Hydrogen in a lens-shaped cavity

Hard paraboloids keep an electron to r + z < 4 and r − z < 4, with H = −½∇² − 1/r, in atomic units. Enclose E, the lowest level with L_z = 0, in the 3D continuum.

Bounds are rounded outwards (lower ones down, upper ones up), as are the least and greatest ratios before they are added. Gaps come from the printed numbers.

The cavity runs from z = −2 to 2, so the free atom gives E ≥ −0.5. The ball of radius 2 about the nucleus fits inside, so a local-energy bound in it gives E ≤ −0.1249. The ball of radius 4 contains the cavity, so a local-energy bound in it gives E ≥ −0.4833.

With ξ = r + z, η = r − z and ψ = f(ξ)g(η), r(H − ε)ψ/ψ = α(ξ) + β(η) − 1, where
  αf = −ξf″ − f′ − ½εξf,
  βg = −ηg″ − g′ − ½εηg.
For positive f and g that vanish at the wall, min α + min β ≥ 1 proves E ≥ ε, and max α + max β ≤ 1 proves E ≤ ε, since (H − ε)ψ/ψ then has one sign (Barta). Put ξ = 4t in f and η = 4t in g, with derivatives in t from now on. When a quotient's numerator and denominator are expanded in t^j(1 − t)^(n − j), it is a weighted mean of the ratios of their coefficients.

At ε = −0.5:
  αf = −0.25t f″ − 0.25f′ + t f, and a finite α needs f″(1) = −f′(1),
  f = (1 − t)(9 − 9t + 5t² − t³) = 9 − 18t + 14t² − 6t³ + t⁴,
  α = (4.5 − ½t − 5t² + 5t³ − t⁴)/(9 − 9t + 5t² − t³),
  with ratios 4.5/9 ≈ 0.500, 17.5/27 ≈ 0.648, 20.5/32 ≈ 0.641, 11.5/18 ≈ 0.639, 3/4 ≈ 0.750.
  βg = −0.25t g″ − 0.25g′ + t g, and a finite β needs g″(1) = −g′(1),
  g = (1 − t)(19 − 20t + 11t² − 2t³) = 19 − 39t + 31t² − 13t³ + 2t⁴,
  β = (9.75 − 2.25t − 12t² + 11t³ − 2t⁴)/(19 − 20t + 11t² − 2t³),
  with ratios 9.75/19 ≈ 0.513, 36.75/56 ≈ 0.656, 39.75/65 ≈ 0.612, 19.25/36 ≈ 0.535, 4.5/8 ≈ 0.563.
Since 0.50 + 0.51 > 1, E ≥ −0.5.

At ε = −0.2:
  αf = −0.25t f″ − 0.25f′ + 0.4t f,
  f = (1 − t)(4 − 3t + t²) = 4 − 7t + 4t² − t³,
  α = (1.75 − 0.65t − 1.2t² + 0.4t³)/(4 − 3t + t²),
  with ratios 1.75/4 ≈ 0.438, 4.6/9 ≈ 0.511, 2.75/7 ≈ 0.393, 0.3/2 ≈ 0.150.
  βg = −0.25t g″ − 0.25g′ + 0.4t g,
  g = (1 − t)(12 − 10t + 5t² − t³) = 12 − 22t + 15t² − 6t³ + t⁴,
  β = (5.5 − 4.7t + 2t³ − 0.4t⁴)/(12 − 10t + 5t² − t³),
  with ratios 5.5/12 ≈ 0.458, 17.3/38 ≈ 0.455, 18.9/47 ≈ 0.402, 9.9/27 ≈ 0.367, 2.4/6 ≈ 0.400.
Since 0.52 + 0.46 < 1, E ≤ −0.2.

Polynomials fitted to flatten α and β do better, and are checked exactly. Numerical solutions guide the fits and each ε. The ranges are taken at ε ≈ E, and gaps are relative to the free level's binding 1/2. Degrees 2 and 3 gave no enclosure.
degree | range of α | range of β | lower | upper | relative gap | seconds
4 | 0.027 | 0.027 | −0.406 | −0.309 | 0.19 | 0.2
6 | 2.4e-4 | 2.4e-4 | −0.33781 | −0.33716 | 0.0013 | 0.1
8 | 9.9e-7 | 9.9e-7 | −0.3374479 | −0.3374452 | 5.4e-6 | 0.2
11 | 9.8e-11 | 9.8e-11 | −0.33744642934 | −0.33744642907 | 5.4e-10 | 0.2
α and β approach the separation constants 0.5000 and 0.5000 (uncertified).

Varying the limit on r + z:
limit on r + z | lower | upper
2.8 | −0.16885 | −0.16884
3.6 | −0.30034 | −0.30033
4 | −0.33745 | −0.33744
5.6 | −0.40530 | −0.40529